An electron and a positive particle of mass 0.2 around a nucleus of mass 1: for which nuclear charges is there provably no bound state?

Particle 1, of charge 1 and mass 0.2, and an electron, particle 2, move around a nucleus of mass 1, particle 3, whose charge Z > 0 need not be whole. Masses are in units of the electron's. The distances of 1 and 2 from the nucleus are a and b, and from each other u. ∇ acts on the coordinates of all three, each scaled by the square root of its mass, and the centre of mass is at rest. E is the bottom of the spectrum. In units of 1/Z bohr and Z² hartree, with λ = 1/Z,
  H = −∇²/2 + V, with V = 1/a − 1/b − λ/u.
With electron 2 in its lowest orbital and particle 1 far away, the energy is E₀ = −1/4, so E ≤ E₀. The electron can also leave with particle 1, with energy −λ²/12, which is below E₀ once λ > 1.733 (rounded up). The task is to prove that E = E₀, so that nothing lies below this threshold, for as large a λ as possible, and without a basis set. For λ just above 1 the far particle feels a net Coulomb attraction, which always binds it, so no proof can pass λ = 1. Variational calculations at six values of λ < 1 find no bound state (computed).

The configurations are |a − b| ≤ u ≤ a + b. The cosines of the triangle's angles at 1, 2 and 3 are c₁ = (a² + u² − b²)/(2au), c₂ = (b² + u² − a²)/(2bu) and c = (a² + b² − u²)/(2ab). It is enough to use functions of a, b and u. With Δ = ∇²,
  |∇a|² = 6, |∇b|² = 2, |∇u|² = 6, ∇a·∇b = c, ∇a·∇u = 5c₁, ∇b·∇u = c₂, Δa = 12/a, Δb = 4/b, Δu = 12/u.

The local energy of φ = exp(−S₀ − S) is
  W = Hφ/φ = V + Δ(S₀ + S)/2 − |∇(S₀ + S)|²/2.
For any state ψ, integration by parts gives ⟨ψ|H − W|ψ⟩ = ∫|∇ψ − ψ∇φ/φ|²/2 ≥ 0, so E ≥ inf W (Barta's inequality), and φ need not be normalizable. Here S must be finite inside the region. It may have cusps, but no kink across a surface, which would add a delta function to W. There is nothing to spare far away, so as a → ∞, φ must decay in b exactly as the orbital does, as exp(−b/2). So fix S₀ = b/2, and allow only terms in S that do not disturb it. Write
  u(W − E₀) = M − λ,
where M does not depend on λ. Then E = E₀ whenever λ ≤ inf M. M is concave in the coefficients of S, so optimizing them is a convex problem with one constraint for each configuration, and only a few constraints are active. Adding a multiple of f to S changes M at the rate u(Δf/2 − ∇(S₀ + S)·∇f). It can raise the best bound by at most its coefficient times the sum of these rates, weighted by the active constraints' Lagrange multipliers. Limits are for ε → 0⁺. Where M diverges, the constraint is that its leading coefficient is not negative, and the rates are those of that coefficient. The rates use the printed coefficients. Multipliers and optimized values are only computed. The multipliers add up to 1, apart from those where M diverges, and negligible ones are left out. “Proved” means that M ≥ the bound, with its denominators cleared, was verified rigorously for all configurations by Bernstein subdivision. Proved bounds on M are rounded down, and the final limit on Z is rounded to the safe side.

Start with S = α ln(5 + a) + β ln(5 + u), for which
  M = u/a + 6αu/(a(5 + a)) − αuc/(2(5 + a)) − 5αβuc₁/((5 + a)(5 + u)) − 3(α² + α)u/(5 + a)² + 6β/(5 + u) − βuc₂/(2(5 + u)) − 3(β² + β)u/(5 + u)².
With β = 0 and α = 0.4, M ≥ 0 is proved, which covers no λ yet.
At the optimum, the active constraints are:
  (1) a = 1/ε², b = 1/ε² + 1/ε, u = 1/ε (both far away, in line on the same side of 3): M → −β/2, multiplier 0.71
  (2) a = 5 + ε, b = 5, u = ε (particles 1 and 2 together): M → 6β/5, multiplier 0.29
Constraint (2) lies on a = ε + ℓ, b = ℓ, u = ε for some ℓ, where
  M → 6β/5.

Each new term comes from a scan of simple ones, whose constants, like that in the starting S, are sized from a computed bound state of a related system. Every candidate in turn is added, with all the coefficients roughly optimized, and one is picked by how much it narrows the gap to λ = 1, with a penalty for a long Δf. The other candidates shown are sampled afterwards, favouring those that gain, but leaving out any that beat it or nearly tie. Pairs of the candidates shown are tried too, though some may be skipped. A pair is kept only if it looks clearly better than those tried that include the term picked and have no tiny coefficient. The search also tries dropping a term that it added earlier, or changing any constant in it. These tries are reported only when they are adopted.

Round 1. About 90 candidates are tried for a term γf, including these:
  f = b³/(a + b)², Δf = 24b/(a + b)² − 24b³/(a(a + b)³) − 4b²(8 + 3c)/(a + b)³ + 12b³(4 + c)/(a + b)⁴. It makes εM → −5γ/4 − 9γ²/8 at a = 1/ε, b = 1/ε, u = 2/ε, so γ ≤ 0.
  f = b²/(3 + a + u), Δf = 12/(3 + a + u) − 12b²/(a(3 + a + u)²) − 12b²/(u(3 + a + u)²) − 4b(c + c₂)/(3 + a + u)² + 4b²(6 + 5c₁)/(3 + a + u)³. It makes εM → −4γ/3 − 94γ²/81 at a = 1/ε, b = 1/ε, u = 2/ε, so γ ≤ 0.
  f = b²/(a + b), Δf = 12/(a + b) − 12b²/(a(a + b)²) − 4b(3 + c)/(a + b)² + 4b²(4 + c)/(a + b)³. It makes εM → −7γ/4 − 15γ²/8 at a = 1/ε, b = 1/ε, u = 2/ε, so γ ≤ 0.
  f = ab(a² + b² − u²)/(20 + a + b)³. It makes εM → γ/8 − 3γ²/32 at a = 1/ε, b = 1/ε, u = 2/ε, and εM → −4γ/27 − 64γ²/243 at a = 1/ε, b = 2/ε, u = 1/ε, so γ = 0.
  f = b²/(10 + a + b + u), Δf = 12/(10 + a + b + u) − 12b²/(a(10 + a + b + u)²) − 12b²/(u(10 + a + b + u)²) − 4b(3 + c + c₂)/(10 + a + b + u)² + 4b²(7 + c + 5c₁ + c₂)/(10 + a + b + u)³. It makes εM → −7γ/8 − 15γ²/32 at a = 1/ε, b = 1/ε, u = 2/ε, so γ ≤ 0.
  f = 1/(10 + a + b), Δf = −12/(a(10 + a + b)²) − 4/(b(10 + a + b)²) + 4(4 + c)/(10 + a + b)³. It makes εM → −2γ/45 at a = 5 + ε, b = ε, u = 5, so γ ≤ 0.
With all the coefficients optimized again:
  f | rates at (1), (2) | weighted sum | best γ | bound
  b³/(a + b)² | −∞, 0 | −∞ | no gain (meaning under about 1% of what is left to gain)
  b²/(3 + a + u) | −∞, −2.3 | −∞ | −0.080 | 0.75
  b²/(a + b) | −∞, 0 | −∞ | −0.096 | 0.41
  b²/(10 + a + b + u) | −∞, −0.38 | −∞ | −0.13 | 0.60
  1/(10 + a + b) | 0, 0 | 0 | no gain
Keep b²/(3 + a + u), so that S = α ln(5 + a) + β ln(5 + u) + γb²/(3 + a + u).
With γ = −0.08, β = 0.7 and α = 0.7, M ≥ 0.74 is proved, which covers λ ≤ 0.74.
At the optimum, the active constraints are:
  (1) a = 17, b = 14.24, u = 3.84 (10° apart as seen from 3): multiplier 0.63
  (2) a = 70, b = ε, u = 70 + ε (particle 2 at 3, in line on opposite sides of 3): M → −14α²/375 − 14αβ/225 − 14β²/375 + 191α/375 − 0.424β + 420γ/143 + 1, multiplier 0.27
  (3) a = 80 + 0.67ε, b = 1.67ε, u = 80 + ε (particle 2 at 3, 101° apart as seen from 3): multiplier 0.1
Constraint (2) lies on a = ℓ, b = ε, u = ε + ℓ for some ℓ, where
  M → 1 + 6γℓ/(3 + 2ℓ) + 6(α + β)/(5 + ℓ) + (α − β)ℓ/(2(5 + ℓ)) − (11β² + 36α + 36β)ℓ/(12(5 + ℓ)²) − 3ℓ(α/(5 + ℓ) + 5β/(6(5 + ℓ)))².

Round 2. About 80 candidates are tried for a term δf, including these:
  f = b²/(a + b + u), Δf = 12/(a + b + u) − 12b²/(a(a + b + u)²) − 12b²/(u(a + b + u)²) − 4b(3 + c + c₂)/(a + b + u)² + 4b²(7 + c + 5c₁ + c₂)/(a + b + u)³.
  f = ln(20 + a + b), Δf = 12/(a(20 + a + b)) + 4/(b(20 + a + b)) − 2(4 + c)/(20 + a + b)². It makes εM → 2δ/5 at a = 5 + ε, b = ε, u = 5, so δ ≥ 0.
  f = ln(5 + (a − b)²), Δf = 24(a − b)/(a(5 + (a − b)²)) − 8(a − b)/(b(5 + (a − b)²)) + 4(4 − c)/(5 + (a − b)²) + 8(a − b)²(c − 4)/(5 + (a − b)²)². It makes εM → −10δ/3 at a = 5 + ε, b = ε, u = 5, so δ ≤ 0.
  f = b³/(a + b)².
  f = u²/(10 + a + b)², Δf = 36/(10 + a + b)² − 24u²/(a(10 + a + b)³) − 8u²/(b(10 + a + b)³) − 8u(5c₁ + c₂)/(10 + a + b)³ + 12u²(4 + c)/(10 + a + b)⁴. It makes εM → −4δ/27 at a = 5 + ε, b = ε, u = 5, so δ ≤ 0.
  f = (a − b)²/(2 + u)², Δf = 24(a − b)/(a(2 + u)²) − 8(a − b)/(b(2 + u)²) + 4(4 − c)/(2 + u)² − 24(a − b)²/(u(2 + u)³) + 8(a − b)(c₂ − 5c₁)/(2 + u)³ + 36(a − b)²/(2 + u)⁴. It makes εM → −100δ/49 at a = 5 + ε, b = ε, u = 5, so δ ≤ 0.
With all the coefficients optimized again:
  f | rates at (1), (2), (3) | weighted sum | best δ | bound
  b²/(a + b + u) | −1.3, 3, 3 | 0.29 | 0.045 | 0.761
  ln(20 + a + b) | −0.12, +∞, +∞ | +∞ | 0.25 | 0.816
  ln(5 + (a − b)²) | −0.66, −∞, −∞ | −∞ | −0.013 | 0.793
  b³/(a + b)² | −0.27, 0, 0 | −0.17 | −0.061 | 0.759
  u²/(10 + a + b)² | 0.030, −∞, −∞ | −∞ | −0.22 | 0.853
  (a − b)²/(2 + u)² | −0.21, −∞, −∞ | −∞ | −0.029 | 0.791
Keep u²/(10 + a + b)², so that S = α ln(5 + a) + β ln(5 + u) + γb²/(3 + a + u) + δu²/(10 + a + b)².
With δ = −0.2, γ = −0.08, β = 0.8 and α = −0.03, M ≥ 0.847 is proved, which covers λ ≤ 0.847.
At the optimum, the active constraints are:
  (1) a = 1/ε + 4.9, b = 1/ε, u = 4.9 (both far away, in line on the same side of 3): M → −490β²/3267 + 637βγ/99 − 73.5γ² + 4597β/6534 − 15.8γ, multiplier 0.88
  (2) a = 24.4, b = 23.1, u = 3.5 (8° apart as seen from 3): multiplier 0.08
  (3) a = 1/ε + 0.66, b = 3.36, u = 1/ε + 2.7 (particle 1 far away, 127° apart as seen from 3): M → 17α/56 − 17β/56 − 9γ/25 − 17δ/42 + 1, multiplier 0.02
  (4) a = 1/ε + 1.3, b = 3.4, u = 1/ε + 2.1 (particle 1 far away, 104° apart as seen from 3): M → 2α/17 − 2β/17 − 2γ/5 + 6δ/17 + 1, multiplier 0.02
Constraint (1) lies on a = 1/ε + ℓ, b = 1/ε, u = ℓ for some ℓ, where
  M → −6γ − 2γℓ + 6β/(5 + ℓ) + βℓ/(2(5 + ℓ)) − 3βℓ/(5 + ℓ)² − 3ℓ(5β/(6(5 + ℓ)) − 3γ/2)² − 11ℓ(3γ − β/(5 + ℓ))²/12.

Round 3. About 80 candidates are tried for a term ηf, including these:
  f = a²b²/(20 + a + b)⁴, Δf = 12a²/(20 + a + b)⁴ + 36b²/(20 + a + b)⁴ + 8abc/(20 + a + b)⁴ − 16a²b(3 + c)/(20 + a + b)⁵ − 16ab²(9 + c)/(20 + a + b)⁵ + 40a²b²(4 + c)/(20 + a + b)⁶.
  f = b²/(a + b + u).
  f = a²b²/(20 + a + b)³, Δf = 12a²/(20 + a + b)³ + 36b²/(20 + a + b)³ + 8abc/(20 + a + b)³ − 12a²b(3 + c)/(20 + a + b)⁴ − 12ab²(9 + c)/(20 + a + b)⁴ + 24a²b²(4 + c)/(20 + a + b)⁵.
  f = 1/(20 + a + b), Δf = −12/(a(20 + a + b)²) − 4/(b(20 + a + b)²) + 4(4 + c)/(20 + a + b)³.
  f = 1/(10 + a + b).
  f = (a − b)²/(2 + u)².
The rates are left out, because not all their weighted sums are reliable.
With all the coefficients optimized again:
  f | best η | bound
  a²b²/(20 + a + b)⁴ | no gain
  b²/(a + b + u) | −0.033 | 0.873
  a²b²/(20 + a + b)³ | −0.022 | 0.863
  1/(20 + a + b) | no gain
  1/(10 + a + b) | no gain
  (a − b)²/(2 + u)² | −0.017 | 0.860
Keep b²/(a + b + u), so that S = α ln(5 + a) + β ln(5 + u) + γb²/(3 + a + u) + δu²/(10 + a + b)² + ηb²/(a + b + u).
With η = −0.03, δ = −0.18, γ = −0.07, β = 0.8 and α = 0.09, M ≥ 0.869 is proved, which covers λ ≤ 0.869.
At the optimum, the active constraints are:
  (1) a = 24.36, b = 22.59, u = 3.75 (8° apart as seen from 3): multiplier 0.32
  (2) a = 33.69, b = 1.53, u = 35.04 (151° apart as seen from 3): multiplier 0.33
  (3) a = 1/ε + 5, b = 1/ε, u = 5 (both far away, in line on the same side of 3): M → −0.15β² + 6.5βγ + 1.75βη − 75γ² − 42.5γη − 6.25η² + 0.7β − 16γ − 5.25η, multiplier 0.18
  (4) a = 1/ε + 2.5, b = 2.5, u = 1/ε (particle 1 far away, in line on the same side of 3): M → −α/2 + β/2 + γ/2 + 12δ/5 + η/2 + 1, multiplier 0.17

Round 4. About 80 candidates are tried for a term ζf, including these:
  f = ln(10 + (a − b)²), Δf = 24(a − b)/(a(10 + (a − b)²)) − 8(a − b)/(b(10 + (a − b)²)) + 4(4 − c)/(10 + (a − b)²) + 8(a − b)²(c − 4)/(10 + (a − b)²)².
  f = ab(a² + b² − u²)/(a + b)³, Δf = 2(3a⁶ − 6a⁵b − 3a⁴b² − 2a⁴u² − 24a³b³ + 2a³bu² + 5a²b⁴ + 12a²b²u² − a²u⁴ − 26ab⁵ + 22ab³u² + 4abu⁴ + 11b⁶ − 10b⁴u² − b²u⁴)/(ab(a + b)⁵).
  f = ln(10 + a), Δf = 12/(a(10 + a)) − 6/(10 + a)².
  f = 1/(10 + a), Δf = 12/(10 + a)³ − 12/(a(10 + a)²).
  f = a²b²/(a + b)³, Δf = 12a²/(a + b)³ + 36b²/(a + b)³ + 8abc/(a + b)³ − 12a²b(3 + c)/(a + b)⁴ − 12ab²(9 + c)/(a + b)⁴ + 24a²b²(4 + c)/(a + b)⁵.
  f = b²/(a + b).
  f = ln(5 + (a − b)²).
With all the coefficients optimized again:
  f | rates at (1), (2), (3), (4) | weighted sum | best ζ | bound
  ln(10 + (a − b)²) | 0.80, 0.12, −1.8, −0.6 | −0.13 | no gain
  ab(a² + b² − u²)/(a + b)³ | −0.91, −0.46, −1.4, −2 | −1.0 | −0.0096 | 0.878
  ln(10 + a) | −0.0924, 0.350, 0, −0.5 | 0.00093 | no gain
  1/(10 + a) | 0.0030, −0.0067, 0, 0 | −0.0013 | −2.8 | 0.874
  a²b²/(a + b)³ | −0.39, 2.2, −0.68, 1 | 0.65 | 0.087 | 0.906
  b²/(a + b) | −1.0, 2.8, −0.24, 1 | 0.73 | 0.18 | 0.941
  ln(5 + (a − b)²) | 0.47, 0.12, −2.3, −0.6 | −0.33 | no gain
Keep b²/(a + b), so that S = α ln(5 + a) + β ln(5 + u) + γb²/(3 + a + u) + δu²/(10 + a + b)² + ηb²/(a + b + u) + ζb²/(a + b).
With ζ = 0.18, η = −0.38, δ = −0.08, γ = −0.004, β = 0.78 and α = 0.45, M ≥ 0.938 is proved, which covers λ ≤ 0.938.
At the optimum, the active constraints are:
  (1) a = 43.84, b = 2.4, u = 43.56 (82° apart as seen from 3): multiplier 0.39
  (2) a = 7.7, b = 3.9, u = 3.8 (in line on the same side of 3): multiplier 0.31
  (3) a = 1/ε + 0.5, b = 3.53, u = 1/ε + 3.03 (particle 1 far away, 136° apart as seen from 3): M → 253α/706 − 253β/706 − 0.53γ − 200δ/353 − 1.06ζ − 0.53η + 1, multiplier 0.2
  (4) a = 1/ε + 0.1, b = 3.6, u = 1/ε + 3.5 (particle 1 far away, 161° apart as seen from 3): M → 17α/36 − 17β/36 − 3γ/5 − δ − 6ζ/5 − 3η/5 + 1, multiplier 0.08
  (5) a = 1/ε + 2.4, b = 3.5, u = 1/ε + 1.1 (particle 1 far away, 68° apart as seen from 3): M → −13α/70 + 13β/70 − γ/2 + 8δ/5 − ζ − η/2 + 1, multiplier 0.01
  (6) a = 1/ε, b = 1/ε + 5, u = 5 (both far away, in line on the same side of 3): multiplier 0.01
Constraint (6) lies on a = 1/ε, b = 1/ε + ℓ, u = ℓ for some ℓ, where
  M → −6γ − 3η/2 − (8γ + 5ζ + 4η)ℓ/8 + 6β/(5 + ℓ) − βℓ/(2(5 + ℓ)) − 3βℓ/(5 + ℓ)² − 3ℓ(γ/6 − ζ/8 + η/12 − 5β/(6(5 + ℓ)))² − 11ℓ(γ + 0.75ζ + 0.5η + β/(5 + ℓ))²/12.

Round 5. The term b²/(3 + a + u) now adds little, as the others alone can reach 0.941.
Drop it, so that S = α ln(5 + a) + β ln(5 + u) + δu²/(10 + a + b)² + ηb²/(a + b + u) + ζb²/(a + b).
With ζ = 0.18, η = −0.39, δ = −0.088, β = 0.74 and α = 0.39, M ≥ 0.938 is proved, which covers λ ≤ 0.938.
At the optimum, the active constraints are:
  (1) a = 43.84, b = 2.4, u = 43.56 (82° apart as seen from 3): multiplier 0.38
  (2) a = 7.7, b = 3.9, u = 3.8 (in line on the same side of 3): multiplier 0.31
  (3) a = 1/ε + 0.5, b = 3.53, u = 1/ε + 3.03 (particle 1 far away, 136° apart as seen from 3): M → 253α/706 − 253β/706 − 200δ/353 − 1.06ζ − 0.53η + 1, multiplier 0.19
  (4) a = 1/ε + 0.1, b = 3.6, u = 1/ε + 3.5 (particle 1 far away, 161° apart as seen from 3): M → 17α/36 − 17β/36 − δ − 6ζ/5 − 3η/5 + 1, multiplier 0.09
  (5) a = 1/ε + 2.4, b = 3.5, u = 1/ε + 1.1 (particle 1 far away, 68° apart as seen from 3): M → −13α/70 + 13β/70 + 8δ/5 − ζ − η/2 + 1, multiplier 0.02
  (6) a = 1/ε, b = 1/ε + 5, u = 5 (both far away, in line on the same side of 3): M → −3β²/20 − βζ − βη/4 − 45ζ²/16 − 25ζη/8 − 5η²/4 + β/5 − 25ζ/8 − 4η, multiplier 0.01

Round 6. About 80 candidates are tried for a term γf, including these:
  f = ln(10 + a).
  f = u/(10 + a + b), Δf = 12/(u(10 + a + b)) − 2(5c₁ + c₂)/(10 + a + b)² − 12u/(a(10 + a + b)²) − 4u/(b(10 + a + b)²) + 4u(4 + c)/(10 + a + b)³.
  f = 1/(5 + u), Δf = 12/(5 + u)³ − 12/(u(5 + u)²).
  f = ln(20 + a + b).
  f = b/(20 + a + b), Δf = 4/(b(20 + a + b)) − 2(4 + c)/(20 + a + b)² − 12b/(a(20 + a + b)²) + 4b(4 + c)/(20 + a + b)³.
  f = ln(20 + u), Δf = 12/(u(20 + u)) − 6/(20 + u)².
With all the coefficients optimized again:
  f | rates at (1), (2), (3), (4), (5), (6) | weighted sum | best γ | bound
  ln(10 + a) | −0.092, −0.12, 0.36, 0.47, −0.19, 0 | 0.035 | 1.4 | 0.958
  u/(10 + a + b) | 0.20, 0.21, −0.28, −0.5, 0.8, 0 | 0.059 | no gain
  1/(5 + u) | 0.0013, −0.025, 0, 0, 0, 0.025 | −0.0070 | −2.4 | 0.949
  ln(20 + a + b) | −0.19, −0.10, −0.075, 0.028, −0.61, 0 | −0.13 | no gain
  b/(20 + a + b) | −0.12, −0.029, −0.43, −0.44, −0.43, 0 | −0.18 | no gain
  ln(20 + u) | 0.0058, 0.17, −0.36, −0.47, 0.19, −0.0058 | −0.052 | −0.38 | 0.952
Keep ln(10 + a), so that S = α ln(5 + a) + β ln(5 + u) + δu²/(10 + a + b)² + ηb²/(a + b + u) + ζb²/(a + b) + γ ln(10 + a).
With γ = 1.4, ζ = 0.186, η = −0.399, δ = −0.04, β = 0.63 and α = −0.91, M ≥ 0.957 is proved, which covers λ ≤ 0.957.
At the optimum, the active constraints are:
  (1) a = 56.76, b = 1.79, u = 57.43 (111° apart as seen from 3): multiplier 0.61
  (2) a = 1/ε + 2.3, b = 2.3, u = 1/ε (particle 1 far away, in line on the same side of 3): M → −α/2 + β/2 − γ/2 + 52δ/23 + 7ζ/5 + 7η/10 + 1, multiplier 0.15
  (3) a = 1/ε, b = 1/ε + 4.3, u = 4.3 (both far away, in line on the same side of 3): multiplier 0.14
  (4) a = 6.2, b = 3.5, u = 2.7 (in line on the same side of 3): multiplier 0.1
  (5) a = 1/ε, b = 1/ε² + 1/ε, u = 1/ε² (both far away, in line on the same side of 3): ε²M → −3ζ² − ζη/2 − η²/4 − ζ/2 − η/2, multiplier 0.79

Round 7. About 80 candidates are tried for a term κf, including these:
  f = 1/(10 + a + b).
  f = ab(a² + b² − u²)/(20 + a + b)³.
  f = b³/(20 + a + b)², Δf = 24b/(20 + a + b)² − 24b³/(a(20 + a + b)³) − 4b²(8 + 3c)/(20 + a + b)³ + 12b³(4 + c)/(20 + a + b)⁴.
  f = ab(a² + b² − u²)/(a + b)³.
  f = ab(a² + b² − u²)/(3 + a + b)⁴.
  f = b²/(50 + a + b + u), Δf = 12/(50 + a + b + u) − 12b²/(a(50 + a + b + u)²) − 12b²/(u(50 + a + b + u)²) − 4b(3 + c + c₂)/(50 + a + b + u)² + 4b²(7 + c + 5c₁ + c₂)/(50 + a + b + u)³.
  f = ab/(100 + a² + b²).
With all the coefficients optimized again:
  f | rates at (1), (2), (3), (4), (5) | weighted sum | best κ | bound
  1/(10 + a + b) | −0.0025, 0, 0, 0.0053, 0 | −0.0010 | −1.8 | 0.959
  ab(a² + b² − u²)/(20 + a + b)³ | 0.012, −1.2, −0.39, −0.015, 0 | −0.23 | −0.0029 | 0.959
  b³/(20 + a + b)² | 0.11, 0, −2.1, 0.030, −2.0 | −1.8 | −0.012 | 0.978
  ab(a² + b² − u²)/(a + b)³ | 0.044, −1.2, −0.39, −1.0, 0 | −0.31 | −0.0027 | 0.959
  ab(a² + b² − u²)/(3 + a + b)⁴ | 0.00081, 0, 0, −0.039, 0 | −0.0034 | −0.80 | 0.960
  b²/(50 + a + b + u) | 0.82, 0.7, −3.4, 0.017, −0.39 | −0.18 | −0.069 | 0.966
  ab/(100 + a² + b²) | 0.11, −0.13, 0, −0.053, 0 | 0.042 | 0.027 | 0.959
Keep b³/(20 + a + b)², so that S = α ln(5 + a) + β ln(5 + u) + δu²/(10 + a + b)² + ηb²/(a + b + u) + ζb²/(a + b) + γ ln(10 + a) + κb³/(20 + a + b)².
With κ = −0.013, γ = 1.8, ζ = 0.21, η = −0.42, δ = −0.008, β = 0.66 and α = −1.157, M ≥ 0.976 is proved, which covers λ ≤ 0.976.

In all, S = −1.157 ln(5 + a) + 0.66 ln(5 + u) − 0.008u²/(10 + a + b)² − 0.42b²/(a + b + u) + 0.21b²/(a + b) + 1.8 ln(10 + a) − 0.013b³/(20 + a + b)²
proves that no such state lies below the threshold if Z ≥ 1.03.